Closed-walk bounds for the Γ-matrix Kitaev model on the NbO net

Spins 3/2, each with five anticommuting Hermitian matrices Γ that square to 1, sit on the infinite NbO net (a cubic net of square-planar sites). Its 3D cell has three sites (A1 to A3), and A2(−1,−1,0) is A2 shifted by (−1,−1,0) cells. Each cell's six bonds are equivalent, with K = 1: A1–A2, A1–A2(−1,−1,0), A1–A3(−1,0,0), A1–A3(0,0,1), A2–A3, A2–A3(0,1,1).
A site uses a different Γ for each of its bonds in H = Σ K ΓᵢΓⱼ. Bound the ground-state energy per site, e, without assuming a flux sector.

Bounds are rounded outwards (lower ones down, upper ones up), and any percentage after “over” down. Gaps come from the printed bounds.

Kitaev's mapping turns H into free Majorana fermions with conserved bond signs uᵢⱼ = −uⱼᵢ = ±1. For the best signs, e = −⟨|ε|⟩/2, averaged over the eigenvalues ε of Mᵢⱼ = iKuᵢⱼ. Row sums show |ε| ≤ 4. The moments μₙ = ⟨εⁿ⟩ count closed walks, and odd loops cancel against their reverses. Let w₁, w₂, w₃, w₄, w₅, w₆ be the mean product of iu around these loops, from −1 (π flux) to 1:
w₁: A1–A2–A3–A1(1,0,0)–A2(0,−1,0)–A3(0,0,1), four hexagons a cell
w₂: A1–A2–A1(1,1,0)–A3(0,1,0)–A2(0,1,0)–A1(0,1,0)–A2(−1,0,0)–A3(−1,0,0), twelve octagons a cell
w₃: A1–A2–A3(0,1,1)–A2(0,1,1)–A1(0,1,1)–A2(−1,0,1)–A3(−1,0,1)–A2(−1,−1,0), three octagons a cell
w₄: A1–A2–A1(1,1,0)–A3(0,1,0)–A1(0,1,−1)–A2(−1,0,−1)–A3(−1,1,0)–A1(0,1,0)–A2(−1,0,0)–A3(−1,0,0), 24 decagons a cell
w₅: A1–A2–A1(1,1,0)–A2(1,1,0)–A3(1,1,0)–A1(2,1,0)–A2(1,0,0)–A1(1,0,0)–A2(0,−1,0)–A3(0,0,1), twelve decagons a cell
w₆: A1–A3(−1,0,0)–A2(−1,0,0)–A1(0,1,0)–A3(0,1,1)–A2–A3–A1(1,0,0)–A2(0,−1,0)–A3(0,0,1), twelve decagons a cell
With ΣK² = 4 at A1,
  μ₂ = 4
  μ₄ = 28
  μ₆ = 232 + 16w₁
  μ₈ = 2092 + 384w₁ + 64w₂ + 16w₃
  μ₁₀ = 19864 + 6480w₁ + 1920w₂ + 480w₃ + 160w₄ + 80w₅ + 80w₆

Cauchy–Schwarz gives e ≥ −√μ₂/2 ≥ −1.0000. An even polynomial that touches t = |ε| from above at 3/2 and 3 uses more:
  8019 + 6075t² − 432t⁴ + 16t⁶ − 13122t = (2t − 3)²(t − 3)²(99 + 36t + 4t²) ≥ 0.
Averaging gives 13122⟨|ε|⟩ ≤ 23935 + 256w₁, which is at most 24191, at w₁ = 1. So e ≥ −24191/26244 > −0.9218.

For a trial sector, take u = 1 along each bond as listed, but −1 on A1–A3(−1,0,0), A1(0,0,1)–A2(−1,−1,1) and A2(0,0,1)–A3(0,0,1), repeated by (1,1,0), (1,0,1) and (0,1,1). Then w₁ = 0, w₂ = −1, w₃ = 1, w₄ = 0, w₅ = 0 and w₆ = 1, and this sector has μ₄ = 28 and μ₆ = 232. Hölder's inequality gives e ≤ −√(μ₂³/μ₄)/2 ≤ −0.7559, and polynomials under |ε| of degree 8, 12 and 32 give −0.8471, −0.8630 and −0.8824. An uncertified band sum is −0.8848.

Any even polynomial above |ε| on [0, 4] bounds e from below once every loop is given its worst flux. A linear program picks one of each degree, and Sturm's theorem checks it. An entry keeps the bound of an earlier polynomial, of the same or a lower degree, where that is higher. The last two columns describe the uncertified optimum, and like the gap they use the loop relations.
degree | loop types | e ≥ | with loop relations | relative gap to −0.8824 | touches at t | w₁, w₂, w₃, w₄
2 | 0 | −1.0000 | −1.0000 | 13% | 2.0 | –
4 | 0 | −0.9533 | −0.9533 | 8.0% | 1.7, 4.0 | –
6 | 1 | −0.9206 | −0.9206 | 4.3% | 1.4, 3.1 | 1
8 | 3 | −0.9178 | −0.9088 | 3.0% | 1.1, 2.7, 4.0 | 1, 1, 1
10 | 6 | −0.9159 | −0.9005 | 2.1% | 1.0, 2.4, 3.3 | 0.37, −0.26, −0.26, 0.37
12 | 21 | −0.9159 | −0.8992 | 1.9% | 1.0, 2.3, 3.2, 4.0 | 0.33, −0.33, −0.33, 0.33
14 | 73 | −0.9159 | −0.8992 | 1.9% | 1.0, 2.3, 3.2, 4.0 | 0.33, −0.33, −0.33, 0.33
Two loops of type 1 merge into one of type 2, whose sign is their product. That relation requires 2w₁ − w₂ ≤ 1. Without the relations, the optimum at degree 8 has w₁ = 1 and w₂ = −1, which makes the left side 3.

The best lower bound is the table's entry for degree 12 with loop relations, from a separate polynomial that isn't printed. So −0.8992 ≤ e ≤ −0.8824. At degree 14 with the loop relations, w₁ ≤ −0.55 would force e ≥ −0.8818, so over 22% of those hexagons have zero flux. The 0.0168 between the bounds is too wide for this energy argument to fix the sign of w₁, w₂ or w₃. Only w₁, w₂ and w₃ were tested in this way.